Li₄H¹²⁺ as a square pyramid: a lower bound from the local energy of a combination of Slater functions

An electron moves around these fixed nuclei, with positions (x, y, z) in bohr:
  1: charge 1 at (0, 0, 0.69)
  2: charge 3 at (0.71, 0, −0.01)
  3: charge 3 at (0, 0.71, −0.01)
  4: charge 3 at (−0.71, 0, −0.01)
  5: charge 3 at (0, −0.71, −0.01)
E is the ground-state energy. In atomic units, without the constant repulsion between the nuclei, H = −∇²/2 + V, where V is the sum over the nuclei of −(charge)/(distance from the nucleus). Write Δ for ∇².
A variational calculation with many Gaussians gives E ≈ −15.50 (computed). The task is to prove a lower bound without a basis set.

Terms that are alike share a coefficient, and are written as sums:
  Σ is over all the nuclei
  Σ_A is over nucleus 1
  Σ_B is over nuclei 2, 3, 4 and 5
  Σ_K is over the pairs (1, 2), (1, 3), (1, 4) and (1, 5), 1.0 apart
  Σ_L is over the pairs (2, 3), (2, 5), (3, 4) and (4, 5), 1.0 apart
  Σ_M is over the pairs (2, 4) and (3, 5), 1.4 apart
  Σ_T is over the triples (1, 2, 3), (1, 2, 5), (1, 3, 4) and (1, 4, 5)
  Σ_U is over the triples (1, 2, 4) and (1, 3, 5)
Inside a sum, a, b and d are the electron's distances from the first, second and third nucleus. So |∇a| = 1 and Δa = 2/a, and c = ∇a·∇b is the cosine of the angle between the directions to the two nuclei. Also r² = x² + y² + z².

For a positive function P, which may have cusps but no kink across a surface, the local energy of φ = P is
  W = Hφ/φ = V − ΔP/(2P).
For any state ψ, integration by parts gives ⟨ψ|H − W|ψ⟩ = ∫|∇ψ − ψ∇φ/φ|²/2 ≥ 0, so E ≥ inf W (Barta's inequality). If P is a linear combination of fixed functions, W ≥ a given bound is one linear constraint on the coefficients for each point, so the best bound comes from linear programs, and needs no integrals. Only a few constraints are active. Adding a multiple of f to P changes W at the rate ((V − W)f − Δf/2)/P. The sum of these rates, weighted by the active constraints' Lagrange multipliers, is the rate at which the best bound starts to change, so it gives the coefficient's sign. The exception is an f that outgrows P far away, as a negative coefficient would then make P negative. Limits are for ε → 0⁺. Where W diverges, the constraint is that its leading coefficient is not negative, and the rates are those of that coefficient. The rates use the printed coefficients. Multipliers and optimized values are only computed. The multipliers add up to 1, apart from those where W diverges, and negligible ones are left out. “Proved” means that P > 0 and W ≥ the bound were verified for all configurations by interval arithmetic on boxes, with 1/r as a coordinate far away, and with each pole bounded through its coefficient. Proved bounds are rounded down, and the gaps and their percentages come from the bounds and E as printed.

Far away, W tends to −k²/2 if P falls off as exp(−kr), so the bound can only approach E if k ≤ √(−2E) ≈ 5.57. Start with equal orbitals on all the nuclei, P = Σ(exp(−5.1a)). At a nucleus, W has a pole with coefficient 5.1/P minus the charge. For one nucleus of each kind:
  nucleus 1: P ≈ 1.025, coefficient 3.976
  nucleus 2: P ≈ 1.019, coefficient 2.005
No pole is negative, and E ≥ −24.2 is proved, which leaves a gap of 8.7 to the computed E. W is lowest at (0, 0, −0.02), 0.71 from nuclei 1, 2, 3, 4 and 5, which is constraint (1).

Each new term comes from a scan of simple ones, with exponents and constants sized from the variational calculation. Every candidate in turn is added, with all the coefficients roughly optimized, and is set aside if that fails or makes them very large. One of the rest is picked by how close its bound comes to the computed E, with a penalty for a long formula. The other candidates shown are sampled afterwards, favouring those that gain, but leaving out any that beat it or nearly tie. Pairs of the candidates shown are tried too, though some may be skipped. A pair is kept only if it looks clearly better than those tried that include the term picked and have no tiny coefficient. The search also tries dropping a term that it added earlier. These tries are reported only when they are adopted.

Round 1. About 80 candidates are tried for a term βf, including these:
  f = Σ_U(exp(−1.7a − 1.7b − 1.7d)).
  f = Σ_L((a + b) exp(−2.55a − 2.55b)), Δf = Σ_L((2/a − 5.1(a + b)/a + 2/b − 5.1(a + b)/b − 10.2(1 + c) + 13.005(1 + c)(a + b)) exp(−2.55a − 2.55b)). It outgrows P far away, so β ≥ 0.
  f = Σ_T(abd exp(−1.7a − 1.7b − 1.7d)). It outgrows P far away, so β ≥ 0.
  f = Σ_K((a² − b²) exp(−10a)), Δf = Σ_K((−60a + 20b²/a + 100a² − 100b² + 40bc) exp(−10a)).
With all the coefficients optimized again:
  f | rate at (1) | best β | bound
  Σ_U(exp(−1.7a − 1.7b − 1.7d)) | 4.6 | 27 | −18.6
  Σ_L((a + b) exp(−2.55a − 2.55b)) | 9.2 | 7.5 | −17.5
  Σ_T(abd exp(−1.7a − 1.7b − 1.7d)) | 2.8 | 5.5 | −19.5
  Σ_K((a² − b²) exp(−10a)) | 0.35 | no gain (meaning under about 1% of what is left to gain)
Keep Σ_L((a + b) exp(−2.55a − 2.55b)), so that P = Σ(exp(−5.1a)) + β Σ_L((a + b) exp(−2.55a − 2.55b)).
With β = 7.5, E ≥ −17.6 is proved, which leaves a gap of 2.1.
At the optimum, the active constraints are:
  (1) (0, 0, 0.3), 0.39 from nucleus 1: multiplier 0.93
  (2) (0, 0.63, 0), 0.081 from nucleus 3: multiplier 0.07

Round 2. About 80 candidates are tried for a term γf, including these:
  f = exp(−10√(0.5 + r²)), Δf = (100r²/(0.5 + r²) + 10r²/((0.5 + r²)√(0.5 + r²)) − 30/√(0.5 + r²)) exp(−10√(0.5 + r²)).
  f = Σ_L(ab exp(−2.55a − 2.55b)), Δf = Σ_L((2a/b + 2b/a − 5.1a(2 + c) − 5.1b(2 + c) + 2c + 13.005ab(1 + c)) exp(−2.55a − 2.55b)). It outgrows P far away, so γ ≥ 0.
  f = Σ_K(ab exp(−5a − 5b)), Δf = Σ_K((2a/b + 2b/a − 10a(2 + c) − 10b(2 + c) + 2c + 50ab(1 + c)) exp(−5a − 5b)).
  f = Σ_M(exp(−2.55a − 2.55b)), Δf = Σ_M((−5.1/a − 5.1/b + 13.005(1 + c)) exp(−2.55a − 2.55b)).
  f = Σ_K(exp(−5.1b)/(0.5 + a)), Δf = Σ_K((−10.2/(b(0.5 + a)) + 26.01/(0.5 + a) − 2/(a(0.5 + a)²) + 10.2c/(0.5 + a)² + 2/(0.5 + a)³) exp(−5.1b)).
With all the coefficients optimized again:
  f | rates at (1), (2) | weighted sum | best γ | bound
  exp(−10√(0.5 + r²)) | 0.0043, −0.0015 | 0.0039 | 180 | −17.14
  Σ_L(ab exp(−2.55a − 2.55b)) | 0.11, −0.88 | 0.041 | 1.8 | −17.49
  Σ_K(ab exp(−5a − 5b)) | 0.027, −0.027 | 0.023 | 26 | −17.22
  Σ_M(exp(−2.55a − 2.55b)) | 0.14, −0.065 | 0.13 | 15 | −16.49
  Σ_K(exp(−5.1b)/(0.5 + a)) | −0.24, 5.5 | 0.16 | 1.1 | −17.46
Keep Σ_M(exp(−2.55a − 2.55b)), so that P = Σ(exp(−5.1a)) + β Σ_L((a + b) exp(−2.55a − 2.55b)) + γ Σ_M(exp(−2.55a − 2.55b)).
With γ = 15 and β = 4, E ≥ −16.52 is proved, which leaves a gap of 1.0.
At the optimum, the active constraints are:
  (1) (0.35, 0, 0.48), 0.41 from nucleus 1: multiplier 0.69
  (2) (0, 0.67, 0.18), 0.19 from nucleus 3: multiplier 0.31

Round 3. So far k = 5.1. Try other values in P = Σ(exp(−ka)) + β Σ_L((a + b) exp(−0.5ka − 0.5kb)) + γ Σ_M(exp(−0.5ka − 0.5kb)), optimizing the coefficients for each:
  k = 4: −16.86
  k = 4.4: −16.68
  k = 4.8: −16.54
  k = 5.1: −16.49
  k = 5.2: −16.56
  k = 5.5: −16.96
So k stays at 5.1.

Round 4. About 80 candidates are tried for a term δf, including these:
  f = Σ_A(a exp(−15a)), Δf = Σ_A((2/a − 60 + 225a) exp(−15a)).
  f = Σ_T(exp(−1.7a − 1.7b − 1.7d)).
  f = Σ_K(ab exp(−2.55a − 2.55b)), Δf = Σ_K((2a/b + 2b/a − 5.1a(2 + c) − 5.1b(2 + c) + 2c + 13.005ab(1 + c)) exp(−2.55a − 2.55b)). It outgrows P far away, so δ ≥ 0.
  f = Σ_K(exp(−1.02a − 4.08b)), Δf = Σ_K((−2.04/a − 8.16/b + 1.0404(17 + 8c)) exp(−1.02a − 4.08b)).
  f = Σ_L((a + b)² exp(−2.55a − 2.55b)), Δf = Σ_L((4(a + b)/a − 5.1(a + b)²/a + 4(a + b)/b − 5.1(a + b)²/b + 4(1 + c) − 20.4(1 + c)(a + b) + 13.005(1 + c)(a + b)²) exp(−2.55a − 2.55b)). It outgrows P far away, so δ ≥ 0.
  f = Σ_A(a² exp(−15a)), Δf = Σ_A((6 − 90a + 225a²) exp(−15a)).
  f = Σ_K(b² exp(−5.1a)), Δf = Σ_K((6 − 10.2b²/a + 26.01b² − 20.4bc) exp(−5.1a)). It outgrows P far away, so δ ≥ 0.
With all the coefficients optimized again:
  f | rates at (1), (2) | weighted sum | best δ | bound
  Σ_A(a exp(−15a)) | −0.050, −0.00019 | −0.035 | −8.1 | −16.37
  Σ_T(exp(−1.7a − 1.7b − 1.7d)) | 0.58, −0.056 | 0.38 | 1.1 | −16.31
  Σ_K(ab exp(−2.55a − 2.55b)) | 0.31, −0.24 | 0.14 | 0.42 | −16.46
  Σ_K(exp(−1.02a − 4.08b)) | 0.19, 1.1 | 0.47 | 2.7 | −16.25
  Σ_L((a + b)² exp(−2.55a − 2.55b)) | 0.30, −0.46 | 0.064 | no gain
  Σ_A(a² exp(−15a)) | −0.0091, −0.00013 | −0.0063 | −20 | −16.39
  Σ_K(b² exp(−5.1a)) | −1.8, −0.60 | −1.4 | no gain
Keep Σ_K(exp(−1.02a − 4.08b)), so that P = Σ(exp(−5.1a)) + β Σ_L((a + b) exp(−2.55a − 2.55b)) + γ Σ_M(exp(−2.55a − 2.55b)) + δ Σ_K(exp(−1.02a − 4.08b)).
With δ = 2.7, γ = 18 and β = 5, E ≥ −16.27 is proved, which leaves a gap of 0.77.
At the optimum, the active constraints are:
  (1) (0.18, 0.17, 0.43), 0.36 from nucleus 1: multiplier 0.63
  (2) (0.82, 0, −0.24), 0.25 from nucleus 2: multiplier 0.34
  (3) (0.41, 0.41, 0), 0.51 from nuclei 2 and 3: multiplier 0.03

Round 5. About 80 candidates are tried for a term ηf, including these:
  f = Σ_K(exp(−5a − 5b)), Δf = Σ_K((−10/a − 10/b + 50 + 50c) exp(−5a − 5b)).
  f = Σ_M(exp(−5a − 5b)), Δf = Σ_M((−10/a − 10/b + 50 + 50c) exp(−5a − 5b)).
  f = Σ_L(ab exp(−5a − 5b)), Δf = Σ_L((2a/b + 2b/a − 10a(2 + c) − 10b(2 + c) + 2c + 50ab(1 + c)) exp(−5a − 5b)).
  f = Σ_B(a² exp(−5.1a)), Δf = Σ_B((6 − 30.6a + 26.01a²) exp(−5.1a)). It outgrows P far away, so η ≥ 0.
  f = Σ_K((a − b) exp(−5.1a)), Δf = Σ_K((2/a − 10.2(a − b)/a − 2/b + 10.2(c − 1) + 26.01(a − b)) exp(−5.1a)).
  f = Σ_M(ab exp(−2.55a − 2.55b)), Δf = Σ_M((2a/b + 2b/a − 5.1a(2 + c) − 5.1b(2 + c) + 2c + 13.005ab(1 + c)) exp(−2.55a − 2.55b)). It outgrows P far away, so η ≥ 0.
With all the coefficients optimized again:
  f | rates at (1), (2), (3) | weighted sum | best η | bound
  Σ_K(exp(−5a − 5b)) | 0.063, −0.014, −0.016 | 0.034 | 3.1 | −16.20
  Σ_M(exp(−5a − 5b)) | −0.0014, −0.0022, −0.0015 | −0.0017 | −120 | −16.07
  Σ_L(ab exp(−5a − 5b)) | −0.0030, 0.00042, 0.012 | −0.0014 | no gain
  Σ_B(a² exp(−5.1a)) | 0.017, −0.081, 0.076 | −0.015 | no gain
  Σ_K((a − b) exp(−5.1a)) | 2.1, −0.0052, 0.084 | 1.3 | 0.17 | −16.05
  Σ_M(ab exp(−2.55a − 2.55b)) | 0.032, −0.014, 0.018 | 0.016 | 3.3 | −16.21
Keep Σ_K((a − b) exp(−5.1a)), so that P = Σ(exp(−5.1a)) + β Σ_L((a + b) exp(−2.55a − 2.55b)) + γ Σ_M(exp(−2.55a − 2.55b)) + δ Σ_K(exp(−1.02a − 4.08b)) + η Σ_K((a − b) exp(−5.1a)).
With η = 0.17, δ = 1.9, γ = 13 and β = 5.7, E ≥ −16.06 is proved, which leaves a gap of 0.56.

So far, P = Σ(exp(−5.1a)) + 5.7 Σ_L((a + b) exp(−2.55a − 2.55b)) + 13 Σ_M(exp(−2.55a − 2.55b)) + 1.9 Σ_K(exp(−1.02a − 4.08b)) + 0.17 Σ_K((a − b) exp(−5.1a))
gives E ≥ −16.06. The gap is 3.6% of the binding energy, −E.

The search went further. Those steps are left out, as each gained little or was not proved, but they did lead to a better bound. The best one proved is E ≥ −15.99, which leaves a gap of 0.49, and comes from
  P = Σ(exp(−5.1a)) + 3.9 Σ_L((a + b) exp(−2.55a − 2.55b)) + 9 Σ_M(exp(−2.55a − 2.55b)) + 0.7 Σ_K(exp(−1.02a − 4.08b)) + 0.18 Σ_K((a − b) exp(−5.1a)) + 0.1 Σ_L((a − b) exp(−5.1a) + (b − a) exp(−5.1b)).